Where Temple's bound loses for ¹Σ⁺ and ³Σ⁺ in two electrons on three charges 2/3 (line with spacings R and 3R/2, R = 4 bohr)

Two electrons move in the continuum around fixed point charges: X(1), X(2) and X(3) lie on a line in that order, with spacings R and 3R/2, where R = 4. In atomic units Ĥ = h₁ + h₂ + 1/r₁₂, with h = −∇²/2 − (2/3)/r_X(1) − (2/3)/r_X(2) − (2/3)/r_X(3). Energies omit the Coulomb energy among the centres, (4/9)/4 + (4/9)/6 + (4/9)/10 ≈ 0.230. The point group is C∞v, of whose rotations about the z axis only multiples of 45° are used to sort the states. In each of the sectors ¹Σ⁺ (totally symmetric) and ³Σ⁺, the levels are E₀ ≤ E₁ ≤ …, with each multiplet counted once. How is a trial function's residual spread over kinetic energy, and what does weighting it gain?

Bounds are rounded outwards (lower ones and ρ down, upper ones up), and gaps and percentages come from the printed numbers. Gaps, w and w·m are rounded up, and shares of ‖r‖² down.

Certified lower bounds on the levels of h include −0.5202 (1σ), −0.4168 (2σ) and −0.3799 (3σ). Their sums bound the levels of Ĥ, as the repulsion is positive. Bazley's projection, 1/r₁₂ ≥ (Q r₁₂ Q)⁻¹ with Q spanned by the pairs of 38 orbitals, restores part of it:

sector | some low configurations without repulsion | Bazley's E₀ ≥ | Bazley's E₁ ≥
¹Σ⁺ | (1σ)² −1.0404, 1σ 2σ −0.9370, 1σ 3σ −0.9001 | −0.7942 | −0.7371
³Σ⁺ | 1σ 2σ −0.9370, 1σ 3σ −0.9001, 2σ 3σ −0.7967 | −0.7901 | −0.7039

For a normalized ψ of K symmetrized correlated Gaussians, λ = ⟨Ĥ⟩ is an upper bound and r = (Ĥ − λ)ψ is the residual. If λ < ρ ≤ E₁, then (Ĥ − E₀)(Ĥ − ρ) ≥ 0, which gives Temple's E₀ ≥ λ − ‖r‖²/(ρ − λ). Even with half its kinetic energy, h is certified to stay above −0.8. So with T the electrons' kinetic energy and any s > 0, Ĥ + c ≥ (T + s)/2 for c = 1.6 + s/2. Dividing the product by Ĥ + c discounts the residual's short wavelengths, and gives the weighted bound E₀ ≥ λ − μ(ρ + c)/(ρ − λ) for a certified μ ≥ 2⟨r|(T + s)⁻¹|r⟩. Both norms are rounded up far enough to cover the rounding of λ.

Both norms come from m(t) = ⟨r|exp(−tT)|r⟩, in which kinetic energies above about 1/t are damped: ‖r‖² = m(0), and μ must be at least 2∫exp(−st)m(t)dt over t > 0. That integrand is convex, so trapezoids overestimate it, and any μ ≥ Σ w·m will do. The weight w is exp(−st) times the lengths of the intervals beside t, with 2/s for the unbounded one. Each sector's first table has m for several bases, and that sum for the largest, all rounded up. Its second compares some smaller bases' gaps with their error, estimated by the height δ of their λ above the best one.

¹Σ⁺ has ρ = −0.738, s = 0.5 and c = 1.85:

t | m, K = 16 | m, K = 64 | m, K = 256 | w | w·m
0 | 0.0673 | 0.0169 | 0.00213 | 0.000100 | 2.13×10⁻⁷
0.0001 | not computed | not computed | 0.000129 | 0.000500 | 6.45×10⁻⁸
0.0005 | not computed | 0.00545 | 3.87×10⁻⁵ | 0.00190 | 7.36×10⁻⁸
0.002 | not computed | 0.00201 | 1.41×10⁻⁵ | 0.00950 | 1.34×10⁻⁷
0.01 | 0.0238 | 0.000548 | 4.32×10⁻⁶ | 0.0478 | 2.07×10⁻⁷
0.05 | 0.00736 | 0.000148 | 1.39×10⁻⁶ | 0.186 | 2.59×10⁻⁷
0.2 | 0.00185 | 4.59×10⁻⁵ | 4.35×10⁻⁷ | 0.860 | 3.75×10⁻⁷
1 | 0.000295 | 7.63×10⁻⁶ | 5.46×10⁻⁸ | 2.92 | 1.60×10⁻⁷

The sum is at most 1.49×10⁻⁶. With μ = 1.49×10⁻⁶ and λ = −0.7926867 the gap is 1.49×10⁻⁶·1.112/0.0546867 ≤ 0.0000303, against Temple's 0.00213/0.0546867 ≤ 0.0390. So E₀ ∈ [−0.7927170, −0.7926867].

K | λ | δ | ‖r‖² | μ | Temple gap/δ | weighted gap/δ
4 | −0.770 | 0.0227 | 0.116 | 0.0325 | 160 | 50
8 | −0.782 | 0.0107 | 0.0829 | 0.0144 | 176 | 34
16 | −0.7900 | 0.00269 | 0.0673 | 0.00566 | 481 | 45

³Σ⁺ has ρ = −0.704, s = 0.5 and c = 1.85:

t | m, K = 16 | m, K = 64 | m, K = 256 | w | w·m
0 | 0.0564 | 0.0127 | 0.00175 | 2.00×10⁻⁵ | 3.50×10⁻⁸
2×10⁻⁵ | not computed | not computed | 0.000208 | 0.000100 | 2.08×10⁻⁸
0.0001 | not computed | not computed | 6.24×10⁻⁵ | 0.000480 | 3.00×10⁻⁸
0.0005 | not computed | 0.00273 | 1.93×10⁻⁵ | 0.00190 | 3.67×10⁻⁸
0.002 | not computed | 0.000992 | 7.17×10⁻⁶ | 0.00950 | 6.82×10⁻⁸
0.01 | 0.0145 | 0.000295 | 2.21×10⁻⁶ | 0.0478 | 1.06×10⁻⁷
0.05 | 0.00423 | 9.07×10⁻⁵ | 7.12×10⁻⁷ | 0.186 | 1.33×10⁻⁷
0.2 | 0.00130 | 3.05×10⁻⁵ | 2.19×10⁻⁷ | 0.860 | 1.89×10⁻⁷
1 | 0.000229 | 4.83×10⁻⁶ | 2.78×10⁻⁸ | 2.92 | 8.12×10⁻⁸

The sum is at most 7.00×10⁻⁷. With μ = 7.00×10⁻⁷ and λ = −0.78890704 the gap is 7.00×10⁻⁷·1.146/0.08490704 ≤ 0.00000945, against Temple's 0.00175/0.08490704 ≤ 0.0207. So E₀ ∈ [−0.78891649, −0.78890704].

K | λ | δ | ‖r‖² | μ | Temple gap/δ | weighted gap/δ
2 | −0.734 | 0.0549 | 0.106 | 0.0613 | 64 | 43
4 | −0.769 | 0.0199 | 0.116 | 0.0313 | 90 | 28
8 | −0.7815 | 0.00741 | 0.0840 | 0.0106 | 146 | 21
16 | −0.7870 | 0.00191 | 0.0564 | 0.00385 | 356 | 28
32 | −0.78859 | 0.000317 | 0.0338 | 0.000725 | 1260 | 31

At most 2.72 m(t) of ‖r‖² can lie at kinetic energies T < 1/t, so the rest lies higher. That share is shown for the largest basis, using a lower bound on its ‖r‖². The table also gives the factors by which the error and the two norms fall as K grows, and the enclosure's width relative to the ionization energy (the ion's ground energy, from a separate trial function, less this level's upper bound: −0.520 + 0.792 = 0.272 for ¹Σ⁺, −0.520 + 0.788 = 0.268 for ³Σ⁺).

sector | share of ‖r‖² | K | δ falls by | μ by | ‖r‖² by | width | seconds for the largest basis
¹Σ⁺ | 1 − 2.72·0.000129/0.00212 ≥ 83% at T > 10000 | 4 → 16 | 8.4 | 5.7 | 1.7 | 0.011% | 26
³Σ⁺ | 1 − 2.72·6.24×10⁻⁵/0.00174 ≥ 90% at T > 10000 | 8 → 32 | 23 | 15 | 2.5 | 0.0035% | 27